Solvable potentials from below for a three-term power-law potential in four dimensions

(a) A particle in four dimensions has H = −∇² + V with V = 9r³ + r² + 8/r² (ħ²/2m = 1). E₀ < E₁ < … are its levels among radial states. Bound the first levels from below, each by its own solvable potential, and enclose the spacing E₁ − E₀.
(b) As in (a), with V = 9r³ + 4r² + 8/r².

Bounds are rounded outwards (lower ones down, upper ones up). Percentages and bounds on E₁ − E₀ come from the rounded numbers as printed.

(a) Here ∇²ψ = ψ″ + 3ψ′/r, with weight r³.

By the min–max principle, V ≥ V₀ + C everywhere puts each level at least C above the matching level of V₀. The best V₀ can differ for each n.

Level n = 0. The isotonic potential V₀ = 225r²/16 + 8/r² has levels eₙ = (15/4)(4n + 8). Since
  V − V₀ + 33/8 = 9r³ − 209r²/16 + 33/8 = (r − 1)²(9r + 15/8) + (49/16)(r − 6/7)² ≥ 0
min–max gives E₀ ≥ 30 − 33/8 = 207/8.

Level n = 1. The isotonic potential V₀ = 16r² + 8/r² has levels eₙ = 4(4n + 8). Since
  V − V₀ + 500/81 = 9r³ − 15r² + 500/81 = (r − 10/9)²(9r + 5) ≥ 0
min–max gives E₁ ≥ 48 − 500/81 = 3388/81.

Level n = 2. The isotonic potential V₀ = 81r²/4 + 8/r² has levels eₙ = (9/2)(4n + 8). Since
  V − V₀ + 53/4 = 9r³ − 77r²/4 + 53/4 = 9r(r − 3/2)² + (31/4)(r − 81/62)² + 11/496 ≥ 0
min–max gives E₂ ≥ 72 − 53/4 = 235/4.

Upper bounds. The eigenvalues of H on any two-dimensional subspace, its Ritz values, lie above E₀ and E₁ in turn. Take φ = r⁷ e^(−9r) and the orthogonal χ = (r − 1)φ. Matrix elements are taken as (g, Hh) = ∫(g′h′ + Vgh). Averaging over the normalized φ², ⟨rⁿ⁺¹⟩/⟨rⁿ⟩ = (n + 18)/18, so ⟨1/r²⟩ = 81/68, ⟨1/r⟩ = 18/17, ⟨r⟩ = 1, ⟨r²⟩ = 19/18, ⟨r³⟩ = 95/81, ⟨r⁴⟩ = 665/486 and ⟨r⁵⟩ = 7315/4374. Then
  (φ, Hφ) = ⟨9r³ + r² + 81 − 126/r + 57/r²⟩ = 95/9 + 19/18 + 81 − 2268/17 + 4617/68 = 16583/612
  (φ, Hχ) = ⟨9r⁴ − 8r³ − r² + 81r − 216 + 190/r − 57/r²⟩ = 665/54 − 760/81 − 19/18 + 81 − 216 + 3420/17 − 4617/68 = 859/5508
  (χ, Hχ) = ⟨9r⁵ − 17r⁴ + 7r³ + 82r² − 306r + 423 − 254/r + 57/r²⟩ = 7315/486 − 11305/486 + 665/81 + 779/9 − 306 + 423 − 4572/17 + 4617/68 = 1537/612
  ‖χ‖² = ⟨r² − 2r + 1⟩ = 19/18 − 2 + 1 = 1/18
The Ritz values solve (E − 16583/612)(E − 1537/34) = 737881/1685448, so E₀ ≤ 44249/1224 − √((11083/1224)² + 737881/1685448) < 27.1 and E₁ ≤ 44249/1224 + √((11083/1224)² + 737881/1685448) < 45.3.

So 25.8 ≤ E₀ ≤ 27.1 and 41.8 ≤ E₁ ≤ 45.3, which gives 14.7 ≤ E₁ − E₀ ≤ 19.5. Numerically (not certified) the levels are 26.77, 44.26 and 62.80, so the lower bounds 25.8, 41.8 and 58.7 miss by 5.5%, 14% and 23% of the first spacing.

(b) Level n = 0. The isotonic potential V₀ = 289r²/16 + 8/r² has levels eₙ = (17/4)(4n + 8). Since
  V − V₀ + 31/6 = 9r³ − 225r²/16 + 31/6 = 9r(r − 1)² + (63/16)(r − 8/7)² + 1/42 ≥ 0
min–max gives E₀ ≥ 34 − 31/6 = 173/6.

Level n = 1. The isotonic potential V₀ = 81r²/4 + 8/r² has levels eₙ = (9/2)(4n + 8). Since
  V − V₀ + 63/8 = 9r³ − 65r²/4 + 63/8 = (r − 6/5)²(9r + 313/60) + (2/15)(r − 33/20)² ≥ 0
min–max gives E₁ ≥ 54 − 63/8 = 369/8.

Level n = 2. With the same comparison to V₀ = 81r²/4 + 8/r², min–max gives E₂ ≥ 72 − 63/8 = 513/8.

Upper bounds. Take φ = r^(13/2) e^(−9r) and the orthogonal χ = (r − 17/18)φ. Averaging over the normalized φ², ⟨rⁿ⁺¹⟩/⟨rⁿ⟩ = (n + 17)/18, so ⟨1/r²⟩ = 27/20, ⟨1/r⟩ = 9/8, ⟨r⟩ = 17/18, ⟨r²⟩ = 17/18, ⟨r³⟩ = 323/324, ⟨r⁴⟩ = 1615/1458 and ⟨r⁵⟩ = 11305/8748. Then
  (φ, Hφ) = ⟨9r³ + 4r² + 81 − 117/r + 201/(4r²)⟩ = 323/36 + 34/9 + 81 − 1053/8 + 5427/80 = 2397/80
  (φ, Hχ) = ⟨9r⁴ − 9r³/2 − 34r²/9 + 81r − 405/2 + 669/(4r) − 1139/(24r²)⟩ = 1615/162 − 323/72 − 289/81 + 153/2 − 405/2 + 6021/32 − 10251/160 = 17/6480
  (χ, Hχ) = ⟨9r⁵ − 13r⁴ + 17r³/36 + 6850r²/81 − 288r + 749/2 − 1904/(9r) + 19363/(432r²)⟩ = 11305/972 − 20995/1458 + 5491/11664 + 58225/729 − 272 + 749/2 − 238 + 19363/320 = 200669/77760
  ‖χ‖² = ⟨r² − 17r/9 + 289/324⟩ = 17/18 − 289/162 + 289/324 = 17/324
The Ritz values solve (E − 2397/80)(E − 200669/4080) = 17/129600, so E₀ ≤ 80729/2040 − √((39211/4080)² + 17/129600) < 30.0 and E₁ ≤ 80729/2040 + √((39211/4080)² + 17/129600) < 49.2.

So 28.8 ≤ E₀ ≤ 30.0 and 46.1 ≤ E₁ ≤ 49.2, which gives 16.1 ≤ E₁ − E₀ ≤ 20.4. Numerically (not certified) the levels are 29.70, 48.24 and 67.80, so the lower bounds 28.8, 46.1 and 64.1 miss by 4.9%, 12% and 20% of the first spacing.